How strongly is ¹³⁸Ba²⁺–¹³²Xe bound?

Let ρ = r/(3.5 Å) > 0 be the scaled separation in ¹³⁸Ba²⁺–¹³²Xe, and u = 1/ρ. At rotational quantum number J, in cm⁻¹,

H = −B d²/dρ² + BJ(J + 1)u² + V, B = 0.02041, V = −6370u⁴ + 6690u⁶ − 52660u⁸ + 83270u¹⁰ − 46290u¹² + 8940u¹⁴.

B belongs to the reduced mass 67.42 daltons. V was fitted to counterpoise-corrected CCSD(T) energies in a diffuse triple-zeta basis from 2.7 to 7.8 Å (rms error 0.5% of the depth), so its coefficients are not the true long-range constants. The rounded numbers define H, whose continuum starts at 0.

Bound the lowest energy E at J = 0, and find the highest J at which H has a negative eigenvalue. All claims are about this model, not about experiment.

Bounds, including the tabulated min U and any figure marked "at least" or "at most", are rounded outwards (lower ones down, upper ones up). The percentages below come from the printed numbers.

V is lowest at u = 1.0212 (r = 3.427 Å), so E ≥ −6465.91. The harmonic quantum there is 97.48. For any W(u), H = B(−d/dρ + W)(d/dρ + W) + U at J = 0, with U = V − 0.02041(W² + u² dW/du), so E ≥ min U. The wall 8940u¹⁴ keeps U bounded below only if W has degree at most 7, with a top coefficient of at most 662 in size. With a constant and one power, the bounds and their slack (the distance to the best upper bound below, −6417.2734) are:

W | min U | slack/zero-point energy (48.6)
560 − 550u | −6455 | 78%
560 − 540u² | −6443 | 53%
560 − 530u³ | −6432 | 30%
479 − 441u⁴ | −6426.1 | 18%
325 − 293u⁵ | −6433 | 32%
225 − 198u⁶ | −6438 | 43%
160 − 135u⁷ | −6444 | 55%

The best of these has U ≈ −4682.891 + 2252.776u⁴ + 36.003u⁵ + 6690.000u⁶ − 56629.357u⁸ + 83270.000u¹⁰ − 46290.000u¹² + 8940.000u¹⁴, with minima −4682.89 at u = 0, −6426.10 at u = 1.02 and −6403.90 at u = 1.33. Each row below adds the power for which the search found the highest bound (the time is for its last solution alone):

added | W | min U | slack | time
u⁷ | 560.94 − 562u⁴ + 41.6u⁷ | −6422.1 | 9.9% | 200 ms
u | 152.488 + 777.72905u − 1075.8915u⁴ + 191.0092u⁷ | −6417.2759 | 0.0051% | 300 ms

From above, ρ^2286 exp(−2331.8ρ) has ⟨uⁿ⟩ = 4663.6ⁿ(4572 − n)!/4572!. Its kinetic energy is 24.2781 and ⟨V⟩ = −6905.0973 + 7560.3512 − 62095.8544 + 102545.5454 − 59585.7829 + 12039.2973, so E ≤ −6417.262. With the same exponential, Ritz's method gives −6417.2734 with ρ^2285 to ρ^2288. The dissociation energy of ¹³⁸Ba²⁺–¹³²Xe thus lies in [6417.2734, 6417.2759] cm⁻¹, at least 99.2% of the well's depth. The harmonic level, min V plus half the quantum or −6417.17, is too high by at least 0.10.

Rotation unbinds the pair once 0.02041J(J + 1) + U/u² ≥ 0 everywhere. With W = 0, V/u² ≥ −6653.986, which rules out J ≥ 571. With W = −484.057u + 5838.77105u² − 14152.8005u³ + 18553.8302u⁴ − 14374.4867u⁵ + 4719.1043u⁶ − 208.8767u⁷,

U/u² ≈ −4772.4116 + 115131.1457u − 980953.8940u² + 3738253.3742u³ − 8786125.0506u⁴ + 14237532.3765u⁵ − 16511924.7446u⁶ + 13662858.5413u⁷ − 7828731.1624u⁸ + 2927208.9280u⁹ − 623381.4455u¹⁰ + 40236.7203u¹¹ + 8049.5224u¹² ≥ −6618.3448,

and 0.02041·569·570 = 6619.5753 rules out J ≥ 569. At J = 568, 60 powers of ρ give an energy of at most −19.5. So the last bound rotational level of ¹³⁸Ba²⁺–¹³²Xe has J = 568.

Gaps and ratios use the printed bounds unless stated. Intermediate decimals and uncertified values are each rounded from full precision, but the harmonic level uses the printed min V and quantum. The final lower bound is that of the W with 4 adjustable terms.